The transverse-field Ising model on an 11-site fragment of the body-centred cubic lattice, at Γ = 1.5

With Pauli matrices on 11 sites, H = C − Γ Σ Xᵢ and C = Σ J ZᵢZⱼ over 17 bonds:
J = 1 on 1–2, 1–4, 2–5, 2–6, 2–7, 3–7, 4–6, 4–7, 4–8, 5–9, 6–9, 6–10, 7–9, 7–10, 8–10, 9–11, 10–11
Bound the lowest energy E₀.

Bounds are rounded outwards (lower ones down, upper ones up), and the values g(b) are rounded down before they are summed. Errors come from the printed bounds.

C is least, −17, in 2 configurations, such as {2,3,4,9,10} down. So −17 − 11×1.5 = −33.5 ≤ E₀ ≤ −17. Give each site half of its bonds' energy, of size at most ½Σ|J|. Xᵢ anticommutes with that, so E₀ ≥ −√(1.5² + 0.5²) − 4×√(1.5² + 1²) − 5×√(1.5² + 2²) − √(1.5² + 2.5²) ≥ −24.208.

No off-diagonal element is positive, so E₀ ≥ min Hψ/ψ over configurations, for any ψ > 0 (Barta). Take ψ = r^(C/2) with r = 0.757. If flipping site i raises C by 2bᵢ, then Hψ/ψ = Σ g(bᵢ) with g(b) = −b/2 − 1.5×0.757ᵇ, which is at least −2.873 at b = 5, −2.493 at 4, −2.151 at 3, −1.86 at 2, −1.636 at 1, −1.5 at 0, −1.482 at −1, −1.618 at −2, −1.958 at −3, −2.568 at −4, −3.535 at −5. The worst configuration at each value of C:
C | configurations | down spins of the worst | Hψ/ψ
−17 | 2 | {2,3,4,9,10} | g(5) + 5g(4) + 4g(2) + g(1) ≥ −24.414
−15 | 2 | {2,4,9,10} | 5g(4) + g(3) + 4g(2) + g(−1) ≥ −23.538
−13 | 8 | {1,5,6,7,8} | g(5) + 3g(4) + 5g(2) + g(1) + g(−2) ≥ −22.906
−11 | 8 | {1,3,5,6,7,8} | 3g(4) + g(3) + 5g(2) + g(−1) + g(−2) ≥ −22.03
−9 | 48 | {2,3,4,9} | 3g(4) + g(3) + 3g(2) + g(1) + 2g(0) + g(−4) ≥ −22.414
−7 | 48 | {2,3,4,7,9,10} | g(4) + 8g(2) + g(−1) + g(−5) ≥ −22.39
−5 | 216 | {1,5,7,8} | g(5) + 5g(2) + g(1) + 2g(0) + g(−2) + g(−4) ≥ −20.995
−3 | 216 | {1,5,6,8} | g(4) + 5g(2) + 2g(0) + g(−1) + g(−2) + g(−5) ≥ −21.428
−1 | 476 | {2,3,4} | 2g(4) + g(2) + 2g(1) + 3g(0) + g(−2) + 2g(−4) ≥ −21.372
1 | 476 | {2,4} | 2g(4) + g(2) + 3g(0) + 2g(−1) + g(−2) + 2g(−4) ≥ −21.064
3 | 216 | {1,7} | g(5) + g(2) + g(1) + 2g(0) + 5g(−2) + g(−4) ≥ −20.027
5 | 216 | {1,5,8} | 3g(2) + 2g(0) + g(−1) + 3g(−2) + g(−4) + g(−5) ≥ −21.019
7 | 48 | {2,3} | g(4) + g(1) + 2g(0) + g(−1) + 3g(−2) + 3g(−4) ≥ −21.169
9 | 48 | {1,5} | 2g(2) + g(0) + g(−1) + 4g(−2) + 2g(−4) + g(−5) ≥ −21.845
11 | 8 | {1,3} | g(2) + g(1) + 5g(−2) + g(−3) + 3g(−4) ≥ −21.248
13 | 8 | {1} | g(2) + g(−1) + 5g(−2) + 3g(−4) + g(−5) ≥ −22.671
15 | 2 | {3} | g(1) + 4g(−2) + g(−3) + 5g(−4) ≥ −22.906
17 | 2 | {} | g(−1) + 4g(−2) + 5g(−4) + g(−5) ≥ −24.329
So Barta's bound is E₀ ≥ −24.414.

The eigenvector certifies −21.67803 ≤ E₀ ≤ −21.67802. It has mean X ≈ 0.55, and weight ≈ 0.35 on the 2 minima of C. Optimized Barta and Rayleigh bounds, with sizes counted after symmetry, and errors from that upper end relative to the 4.67802 that it gains below −17:
  log ψ ∝ C (1 parameter): −24.400 (58%) and −21.231 (9.6%)
  a weight per bond (4 parameters): −23.982 (49%) and −21.246 (9.2%)
  + ZᵢZⱼ at distance 2 (11 parameters): −22.336 (14%) and −21.546 (2.8%)
  + all ZᵢZⱼ (15 parameters): −22.193 (11%) and −21.582 (2.1%)
  + any function of each bᵢ (22 parameters, 0.1 s): −21.855 (3.8%) and −21.653 (0.53%)
Minimizing ⟨H⟩ subject only to ⟨O†O⟩ ≥ 0 needs no enumeration. It gives −22.103 (9.1%; 50 moments) with O spanned by 1 and single Paulis, −22.103 (9.1%; 88 moments) with bond ZZ too and −21.731 (1.1%; 430 moments, 0.6 s) with all bond strings.

The two simple lower bounds at other fields, each retuned:
Γ | anticommutation ≥ | r | Barta ≥ | E₀ ≤
0.25 | −17.28 | 0.493 | −17.45 | −17.13
1 | −20.65 | 0.692 | −20.92 | −19.13
3 | −37.63 | 0.8544 | −37.69 | −34.68
10 | −111.51 | 0.9515 | −111.52 | −110.43